A sum of squares for the transverse-field Ising model on two tetrahedra that share a corner

Each site has a spin ½ with Pauli matrices X, Y, Z, and a string is a product of these. Enclose the lowest eigenvalue E₀ of
  (a) H = −Z₁Z₂ − Z₁Z₃ − Z₁Z₄ − Z₂Z₃ − Z₂Z₄ − Z₃Z₄ − Z₄Z₅ − Z₄Z₆ − Z₄Z₇ − Z₅Z₆ − Z₅Z₇ − Z₆Z₇ − 5X₁ − 5X₂ − 5X₃ − 5X₄ − 5X₅ − 5X₆ − 5X₇
  (b) H = −2Z₁Z₂ + 3Z₁Z₃ − 2Z₁Z₄ + 3Z₂Z₃ − 2Z₂Z₄ − 2Z₃Z₄ − 2Z₄Z₅ − 2Z₄Z₆ − 2Z₄Z₇ − 2Z₅Z₆ + 3Z₅Z₇ + 3Z₆Z₇ − 5X₁ − 5X₂ − X₃ − X₄ − 5X₅ − 5X₆ − X₇

Bounds are rounded outwards (lower ones down, upper ones up). Unless stated otherwise, percentages come from the rounded numbers as printed.

(a) Giving each term its own lowest eigenvalue, E₀ ≥ −47. The aim is to write the energy as a constant plus squares A†A, whose means cannot be negative. H is unchanged by the site permutations (1 5 2 6 3 7) and (1 2). Average the ground state over the group that these generate, and write ≃ between operators that then have equal means. Then H ≃ −6Z₁Z₂ − 6Z₁Z₄ − 30X₁ − 5X₄. In A†A, two strings with real coefficients leave a cross term only if they commute, and a relative factor i reverses that. Take
  A₁ = 8 − Z₄Z₅ − Z₅Z₆ − Z₅Z₇ − 8X₅
    A₁² = 131 − 16Z₄Z₅ − 16Z₅Z₆ − 16Z₅Z₇ − 128X₅ + 2Z₄Z₆ + 2Z₄Z₇ + 2Z₆Z₇ ≃ 131 − 12Z₁Z₄ − 30Z₁Z₂ − 128X₁
  A₂ = Z₁ + Z₂ + Z₃ − 5Z₄ + 4iY₄
    A₂†A₂ = 44 + 2Z₁Z₂ + 2Z₁Z₃ − 10Z₁Z₄ + 2Z₂Z₃ − 10Z₂Z₄ − 10Z₃Z₄ − 40X₄ ≃ 44 + 6Z₁Z₂ − 30Z₁Z₄ − 40X₄
Let W = 2A₁² + A₂†A₂, and compare it with the energy term by term:
operator | coefficient in W | in 9H
Z₁Z₂ | 2·(−30) + 6 = −54 | −54
Z₁Z₄ | 2·(−12) − 30 = −54 | −54
X₁ | 2·(−128) = −256 | −270
X₄ | −40 | −45
1 | 2·131 + 44 = 306 | 0
So 9H ≃ W − 306 − 14X₁ − 5X₄. As ⟨W⟩ ≥ 0 and no string's mean exceeds 1 in size, E₀ ≥ (−306 − 14 − 5)/9 = −325/9 ≥ −36.1112.

For an upper bound, take these blocks side by side (unnormalized, with Z = 1 on ↑):
  |↑⟩ + |↓⟩ on site 1, with ⟨X₁⟩ = 1, ⟨Z₁⟩ = 0
  5|↑↑↑⟩ + 4|↑↑↓⟩ + 4|↑↓↑⟩ + 4|↑↓↓⟩ + 4|↓↑↑⟩ + 4|↓↑↓⟩ + 4|↓↓↑⟩ + 5|↓↓↓⟩ on sites 2, 3 and 4, with ⟨X₂⟩ = ⟨X₃⟩ = ⟨X₄⟩ = 72/73, ⟨Z₂⟩ = ⟨Z₃⟩ = ⟨Z₄⟩ = 0, ⟨Z₂Z₃⟩ = ⟨Z₂Z₄⟩ = ⟨Z₃Z₄⟩ = 9/73
  5|↑↑↑⟩ + 4|↑↑↓⟩ + 4|↑↓↑⟩ + 4|↑↓↓⟩ + 4|↓↑↑⟩ + 4|↓↑↓⟩ + 4|↓↓↑⟩ + 5|↓↓↓⟩ on sites 5, 6 and 7, with ⟨X₅⟩ = ⟨X₆⟩ = ⟨X₇⟩ = 72/73, ⟨Z₅⟩ = ⟨Z₆⟩ = ⟨Z₇⟩ = 0, ⟨Z₅Z₆⟩ = ⟨Z₅Z₇⟩ = ⟨Z₆Z₇⟩ = 9/73
A term's mean is the product of its parts' means in the blocks. This gives ⟨H⟩ = −9/73 − 9/73 − 9/73 − 9/73 − 9/73 − 9/73 − 5 − 5·(72/73) − 5·(72/73) − 5·(72/73) − 5·(72/73) − 5·(72/73) − 5·(72/73) = −2579/73 ≤ −35.3287.

Hence −36.1112 ≤ E₀ ≤ −35.3287, a gap of 2.2% of the trial energy's depth below the spectrum's mean (at 0). Numerically (uncertified) E₀ ≈ −35.7455, so the upper bound has 53% of the slack. Of the unrounded lower bound's slack in the ground state, in shares rounded to add up, the squares in turn hold 9%, 74%, and the leftover terms 17%.

(b) Term by term, E₀ ≥ −51. H is unchanged by the site permutations (1 5 2 6)(3 7) and (1 2). Average the ground state over the group that these generate, and write ≃ between operators that then have equal means. Then H ≃ −4Z₁Z₂ + 12Z₁Z₃ − 8Z₁Z₄ − 4Z₃Z₄ − 20X₁ − 2X₃ − X₄. Take
  A₁ = 3 − 2Z₄Z₇ + 6Z₅Z₇ + 2iY₄Z₇ − 3iZ₅Y₇
    A₁†A₁ = 62 − 12Z₄Z₇ + 36Z₅Z₇ − 24Z₄Z₅ − 8X₄ + 12Z₄Z₅X₇ − 36X₇ ≃ 62 − 12Z₃Z₄ + 36Z₁Z₃ − 24Z₁Z₄ − 8X₄ + 12Z₁X₃Z₄ − 36X₃
  A₂ = 7 − 2Z₄Z₅ − Z₅Z₆ + 3Z₅Z₇ − 5X₅
    A₂² = 88 − 28Z₄Z₅ − 14Z₅Z₆ + 42Z₅Z₇ − 70X₅ + 4Z₄Z₆ − 12Z₄Z₇ − 6Z₆Z₇ ≃ 88 − 24Z₁Z₄ − 14Z₁Z₂ + 36Z₁Z₃ − 70X₁ − 12Z₃Z₄
Let W = 3A₁†A₁ + 17A₂²:
operator | in W | in 60H
Z₁Z₂ | 17·(−14) = −238 | −240
Z₁Z₃ | 3·36 + 17·36 = 720 | 720
Z₁Z₄ | 3·(−24) + 17·(−24) = −480 | −480
Z₃Z₄ | 3·(−12) + 17·(−12) = −240 | −240
X₁ | 17·(−70) = −1190 | −1200
X₃ | 3·(−36) = −108 | −120
X₄ | 3·(−8) = −24 | −60
Z₁X₃Z₄ | 3·12 = 36 | 0
1 | 3·62 + 17·88 = 1682 | 0
So 60H ≃ W − 1682 − 2Z₁Z₂ − 10X₁ − 12X₃ − 36X₄ − 36Z₁X₃Z₄. Thus E₀ ≥ (−1682 − 2 − 10 − 12 − 36 − 36)/60 = −889/30 ≥ −29.6334.

For an upper bound, take these blocks side by side:
  |↑↑↑⟩ + 2|↑↑↓⟩ + 2|↑↓↑⟩ + 2|↑↓↓⟩ + 2|↓↑↑⟩ + 2|↓↑↓⟩ + 6|↓↓↑⟩ + 2|↓↓↓⟩ on sites 1, 2 and 3, with ⟨X₁⟩ = ⟨X₂⟩ = ⟨X₃⟩ = 44/61, ⟨Z₁⟩ = ⟨Z₂⟩ = ⟨Z₁Z₃⟩ = ⟨Z₂Z₃⟩ = −35/61, ⟨Z₃⟩ = ⟨Z₁Z₂⟩ = 29/61
  |↑⟩ + 4|↓⟩ on site 4, with ⟨X₄⟩ = 8/17, ⟨Z₄⟩ = −15/17
  |↑↑↑⟩ + 2|↑↑↓⟩ + 2|↑↓↑⟩ + 2|↑↓↓⟩ + 2|↓↑↑⟩ + 2|↓↑↓⟩ + 6|↓↓↑⟩ + 2|↓↓↓⟩ on sites 5, 6 and 7, with ⟨X₅⟩ = ⟨X₆⟩ = ⟨X₇⟩ = 44/61, ⟨Z₅⟩ = ⟨Z₆⟩ = ⟨Z₅Z₇⟩ = ⟨Z₆Z₇⟩ = −35/61, ⟨Z₇⟩ = ⟨Z₅Z₆⟩ = 29/61
This gives ⟨H⟩ = −2·(29/61) + 3·(−35/61) − 2·(−35/61)·(−15/17) + 3·(−35/61) − 2·(−35/61)·(−15/17) − 2·(29/61)·(−15/17) − 2·(−15/17)·(−35/61) − 2·(−15/17)·(−35/61) − 2·(−15/17)·(29/61) − 2·(29/61) + 3·(−35/61) + 3·(−35/61) − 5·(44/61) − 5·(44/61) − 44/61 − 8/17 − 5·(44/61) − 5·(44/61) − 44/61 ≤ −27.4985.

Hence −29.6334 ≤ E₀ ≤ −27.4985, a gap of 7.8% of the trial energy's depth below the spectrum's mean (at 0). Numerically E₀ ≈ −28.2243, so the lower bound has 66% of the slack. The squares hold 21%, 32%, and the leftover terms 47%.